Free energy of a spin-1/2 Heisenberg cluster on a ring of 12

Quantum spins a, b, c, d, e, f, g, h, i, j, k, l of size 1/2 have H = ΣJ S·S′ = a·b + c·d + e·f + g·h + i·j + k·l − (a·l + b·c + d·e + f·g + h·i + j·k). With ħ and Boltzmann's constant 1, bound F = −T ln Z at T = 1.

Bounds are rounded outwards (lower ones down, upper ones up), and the gaps between them come from the printed numbers.

There are 2¹² = 4096 states. With X = S(S + 1) = 3/4, the means mₙ of Hⁿ over them are m₁ = 0, m₂ = ΣJ²XX′/3 = (6×(3/4)² + 6×(3/4)²)/3 = 9/4 and, with no triangles, m₃ = −ΣJ³XX′/6 = −(6×(3/4)² − 6×(3/4)²)/6 = 0. Exact integer traces give the next ones as 441/32, 0, 4113/32, 0.

Adding angular momenta, a·b ≥ −3/4, −a·l ≥ −1/4, −b·c ≥ −1/4, c·d ≥ −3/4, −d·e ≥ −1/4, e·f ≥ −3/4, −f·g ≥ −1/4, g·h ≥ −3/4, −h·i ≥ −1/4, i·j ≥ −3/4, −j·k ≥ −1/4 and k·l ≥ −3/4, so H ≥ −6. Likewise a·b ≤ 1/4, −a·l ≤ 3/4, −b·c ≤ 3/4, c·d ≤ 1/4, −d·e ≤ 3/4, e·f ≤ 1/4, −f·g ≤ 3/4, g·h ≤ 1/4, −h·i ≤ 3/4, i·j ≤ 1/4, −j·k ≤ 3/4 and k·l ≤ 1/4, so H ≤ 6.

Z/4096 is the mean over the spectrum of φ(x) = exp(−x), whose derivatives alternate in sign. A Gauss, Radau or Lobatto rule replaces the spectrum by a few weighted nodes with the same first K moments. It fixes none, one or both of those two ends as nodes, and the others are the roots of an orthogonal polynomial. By Hermite's remainder it overestimates Z if it has a node at −6, and otherwise underestimates it.
K = 2: Radau gives (1/17) φ(−6) + (16/17) φ(3/8) ≈ 23.73 + 0.65, so F ≥ −11.512.
   Radau gives (16/17) φ(−3/8) + (1/17) φ(6) ≈ 1.3694 + 0.0001, so F ≤ −8.632.
K = 3: Lobatto gives (1/32) φ(−6) + (15/16) φ(0) + (1/32) φ(6) ≈ 12.607 + 0.938 + 8×10⁻⁵, so F ≥ −10.924.
   Gauss, from the roots of 4x² − 9, gives (1/2) φ(−3/2) + (1/2) φ(3/2) ≈ 2.241 + 0.112, so F ≤ −9.173.
K = 4: Radau, from the roots of 360x² − 248x − 717, gives (31/4577) φ(−6) + 0.600377 φ(−1.10825) + 0.39285 φ(1.797) ≈ 2.732 + 1.819 + 0.065, so F ≥ −9.848.
   Radau, from the roots of 360x² + 248x − 717, gives 0.39285 φ(−1.7971) + 0.6004 φ(1.108) + (31/4577) φ(6) ≈ 2.370 + 0.198 + 2×10⁻⁵, so F ≤ −9.260.
K = 5: Lobatto, from the roots of 120x² − 239, gives (31/8162) φ(−6) + 0.4962 φ(−√7170/60) + 0.4962 φ(√7170/60) + (31/8162) φ(6) ≈ 1.532 + 2.035 + 0.121 + 9×10⁻⁶, so F ≥ −9.623.
   Gauss, from the roots of 8x³ − 49x, gives 0.1837 φ(−7√2/4) + (31/49) φ(0) + 0.18367 φ(7√2/4) ≈ 2.182 + 0.633 + 0.015, so F ≤ −9.358.
K = 6: Radau, from the roots of x³ − 0.95281x² − 5.4686x + 1.8977, gives 0.0011417 φ(−6) + 0.26526 φ(−2.0931) + 0.60035 φ(0.33437) + 0.13325 φ(2.7115) ≈ 0.461 + 2.151 + 0.430 + 0.009, so F ≥ −9.434.
   Radau, from the roots of x³ + 0.95281x² − 5.4686x − 1.8977, gives 0.13325 φ(−2.7115) + 0.60035 φ(−0.3344) + 0.26526 φ(2.093) + 0.0011417 φ(6) ≈ 2.006 + 0.839 + 0.033 + 3×10⁻⁶, so F ≤ −9.374.

Twenty traces took 27 s. Gaps are relative to −T ln 4096 − F, which is 1.07 at the last row's midpoint, and some odd K are skipped.
K | F ≥ | F ≤ | gap
6 | −9.434 | −9.374 | 5.6%
7 | −9.408 | −9.387 | 2.0%
8 | −9.3931 | −9.3890 | 0.38%
9 | −9.3913 | −9.3901 | 0.11%
10 | −9.39051 | −9.39028 | 0.021%
12 | −9.3903714 | −9.3903623 | 0.00085%
14 | −9.39036609 | −9.39036580 | 2.7×10⁻⁵%
For the lower bound at K = 6, the floor −4.95 from a certified diagonalization gives −9.414.

The susceptibility has χT = tr M²e^(−H/T)/Z, with M = ΣSᶻ. The same rules bound that trace, on the spectrum weighted by M², and it is divided by the opposite bound on Z. The mean of M² over all states is ΣX/3 = 3, that of M²H is (2/9)ΣJXX′ = 0, and higher powers of H give 21/4, 0, 801/32, 0. With K = 12:
T | F ≥ | F ≤ | χT ≥ | χT ≤
4 | −33.552 | −33.551 | 2.953 | 2.954
2 | −17.191 | −17.190 | 2.822 | 2.823
1 | −9.391 | −9.390 | 2.384 | 2.385
1/2 | −6.089 | −6.081 | 1.37 | 1.41
1/4 | −5.42 | −4.99 | 0.07 | 2.55